Relaxation rate of a kinetically constrained spin chain

In equilibrium the sites of an infinite chain independently hold 0 or 1, with probabilities 1/2 and 1/2. Site i is redrawn at rate 1 in the surroundings 0·11, 1·10, 1·11 and at rate 2 in the surroundings 0·10, 1·01 (the dot is site i), and is frozen otherwise. Bound the generator's gap Δ.

All bounds are rounded outwards (lower ones down, upper ones up). The percentage width comes from the printed bounds, as does the percentage after “at least”, which is rounded down.

Minus the generator is H = Σhᵢ, where hᵢ = g(1 − average over site i), and the rate g depends on the context, which is written with a dot for that site. A site with 11 on its right is always mobile, so that string can spread to free any site, and only constants are invariant.

On 2 free sites (in parentheses) between fixed ones, the slowest blocks of H are
0(00,01,10,11)10: [[2,−2,0,0], [−2,3,0,−1], [0,0,1,−1], [0,−1,−1,2]]/2, characteristic polynomial x(4x³ − 16x² + 17x − 4), eigenvalues 0, 0.329, 1.26, 2.41
0(00,01,10,11)11: [[1,−1,0,0], [−1,2,0,−1], [0,0,1,−1], [0,−1,−1,2]]/2, characteristic polynomial x(x − 1)(2x² − 4x + 1), eigenvalues 0, (2 − √2)/2, 1, (2 + √2)/2
0(01,10,11)01: [[1,0,−1], [0,1,−1], [−1,−1,2]], eigenvalues 0, 1, 3
1(00,01,10,11)10: [[4,−2,−2,0], [−2,3,0,−1], [−2,0,3,−1], [0,−1,−1,2]]/2, characteristic polynomial x(2x − 3)(2x² − 9x + 8), eigenvalues 0, (9 − √17)/4, 3/2, (9 + √17)/4
1(00,01,10,11)11: [[3,−1,−2,0], [−1,2,0,−1], [−2,0,3,−1], [0,−1,−1,2]]/2, characteristic polynomial x(x − 1)(2x² − 8x + 7), eigenvalues 0, 1, (4 − √2)/2, (4 + √2)/2
1(01,11)00: [[1,−1], [−1,1]]/2, eigenvalues 0, 1
1(01,10,11)01: [[1,0,−1], [0,2,−2], [−1,−2,3]]/2, characteristic polynomial x(2x² − 6x + 3), eigenvalues 0, (3 − √3)/2, (3 + √3)/2

On 3 free sites, the slowest blocks of H are
0(000,001,010,011,100,101,110,111)10: [[2,−2,0,0,0,0,0,0], [−2,3,0,−1,0,0,0,0], [0,0,3,−1,0,0,−2,0], [0,−1,−1,3,0,0,0,−1], [0,0,0,0,4,−2,−2,0], [0,0,0,0,−2,3,0,−1], [0,0,−2,0,−2,0,5,−1], [0,0,0,−1,0,−1,−1,3]]/2, characteristic polynomial x(32x⁷ − 416x⁶ + 2176x⁵ − 5888x⁴ + 8770x³ − 7002x² + 2627x − 304), eigenvalues 0, 0.196, 0.867, 1.27, 1.89, …
0(000,001,010,011,100,101,110,111)11: [[1,−1,0,0,0,0,0,0], [−1,2,0,−1,0,0,0,0], [0,0,3,−1,0,0,−2,0], [0,−1,−1,3,0,0,0,−1], [0,0,0,0,3,−1,−2,0], [0,0,0,0,−1,2,0,−1], [0,0,−2,0,−2,0,5,−1], [0,0,0,−1,0,−1,−1,3]]/2, characteristic polynomial x(x − 1)(16x⁶ − 160x⁵ + 608x⁴ − 1112x³ + 1004x² − 398x + 45), eigenvalues 0, 0.180, 0.774, 1, 1.40, …
0(001,011,101,111)00: [[2,−2,0,0], [−2,3,0,−1], [0,0,1,−1], [0,−1,−1,2]]/2, characteristic polynomial x(4x³ − 16x² + 17x − 4), eigenvalues 0, 0.329, 1.26, 2.41

Upper bounds. A test function Σₓe^(ikx)uₓ gives Δ ≤ f/S, its Dirichlet form over its variance, per site. Below, [w] is 1 where the string w occurs and 0 elsewhere. For u = [000000] at k = 0, f sums probability × rate × |change|² over one direction of each move that contributes: 00000(1→0)10 1/256 × 1 × 1; 00000(1→0)11 1/256 × 1/2 × 1. S is the Fourier sum of the covariances at all distances. The best few distinct bounds from each length of string, with k the best multiple of π/2 or π/3 for each u:
u | mean | covariance at distance 0, 1, … | k | S | f | Δ ≤
[0] | 1/2 | 1/4 | 0 | 1/4 | 7/32 | 7/8
[00] | 1/4 | 3/16, 1/16 | 0 | 5/16 | 5/32 | 1/2
[01] | 1/4 | 3/16, −1/16 | 0 | 1/16 | 1/16 | 1
[000] | 1/8 | 7/64, 3/64, 1/64 | 0 | 15/64 | 3/64 | 1/5
[100] | 1/8 | 7/64, −1/64, −1/64 | π/2 | 9/64 | 7/64 | 7/9
[0000] | 1/16 | 15/256, 7/256, 3/256, 1/256 | 0 | 37/256 | 3/128 | 6/37
[00000] | 1/32 | 31/1024, 15/1024, 7/1024, 3/1024, … | 0 | 83/1024 | 3/256 | 12/83
[000000] | 1/64 | 63/4096, 31/4096, 15/4096, 7/4096, … | 0 | 177/4096 | 3/512 | 8/59
Optimizing u on 2, 3, 7, 9 sites (2, 4, 64, 256 parameters, 0.3 s) gives Δ ≤ 0.434, 0.159, 0.0730, 0.0625 at k = 0.

Lower bounds. Let εₘ be the least nonzero level of m consecutive terms with the worst fixed boundary. Terms more than 2 apart commute, so their products are ≥ 0, and ‖h‖ ≤ 2. Squaring the block and adding its translates, as Knabe did, then gives Δ ≥ (mεₘ − 2² × 2)/(m − 2), which no length below makes positive. More flexibly, a semidefinite program makes Σᵢⱼhᵢhⱼ/(m − |i − j|) − γΣhᵢ/m + Y⊗1 − 1⊗Y ≥ 0 on the block, where Y acts on the excited states of m − 1 terms, within each class of strings that they connect. Over all translates Y cancels and only distant products are missing, so H² ≥ γH and Δ ≥ γ.
m | largest matrix | εₘ ≥ | that boundary | unknowns in Y | γ | seconds
3 | 8 | 0.1800 | 0…11 | 32 | fails (≈ −0.23) | 0.03
4 | 16 | 0.1293 | 0…11 | 156 | fails (≈ −0.016) | 0.06
5 | 32 | 0.1019 | 0…11 | 684 | 0.0309 | 0.3
6 | 64 | 0.0863 | 0…11 | 2860 | 0.0363 | 5
7 | 128 | 0.0764 | 0…11 | – | not run | 0.07
8 | 256 | 0.0694 | 0…11 | – | not run | 0.3

What mattered at m = 5. Each version of that inequality is limited by a worst block state (uncertified), whose products at distance 0, 1, … add up to about the best γ, in units of its energy. With Y = 0 it has 14, 41, 14, 31, ≈0% of its energy on successive terms, whereas Y forces equal shares.
version | % of its energy in the leading contexts | products by distance | γ
Y = 0 | 0·10: 38, 1·01: 28, 0·11: 22, 1·11: 7, the rest: 5 | 1.661, −0.793, −1.173, 0.041, ≈0 | none
no products beyond distance 2 | 0·11: 51, 0·10: 21, 1·01: 16, 1·10: 7, the rest: 5 | 1.373, −0.953, −0.473 | none
full | 0·11: 59, 0·10: 21, 1·01: 8, 1·11: 6, the rest: 6 | 1.2895, −1.2118, −0.0635, 0.0063, 0.0105 | 0.0309

So 0.0363 ≤ Δ ≤ 0.0625, a width of 42% of the upper bound. The level ε₈ exceeds Δ by at least 11%.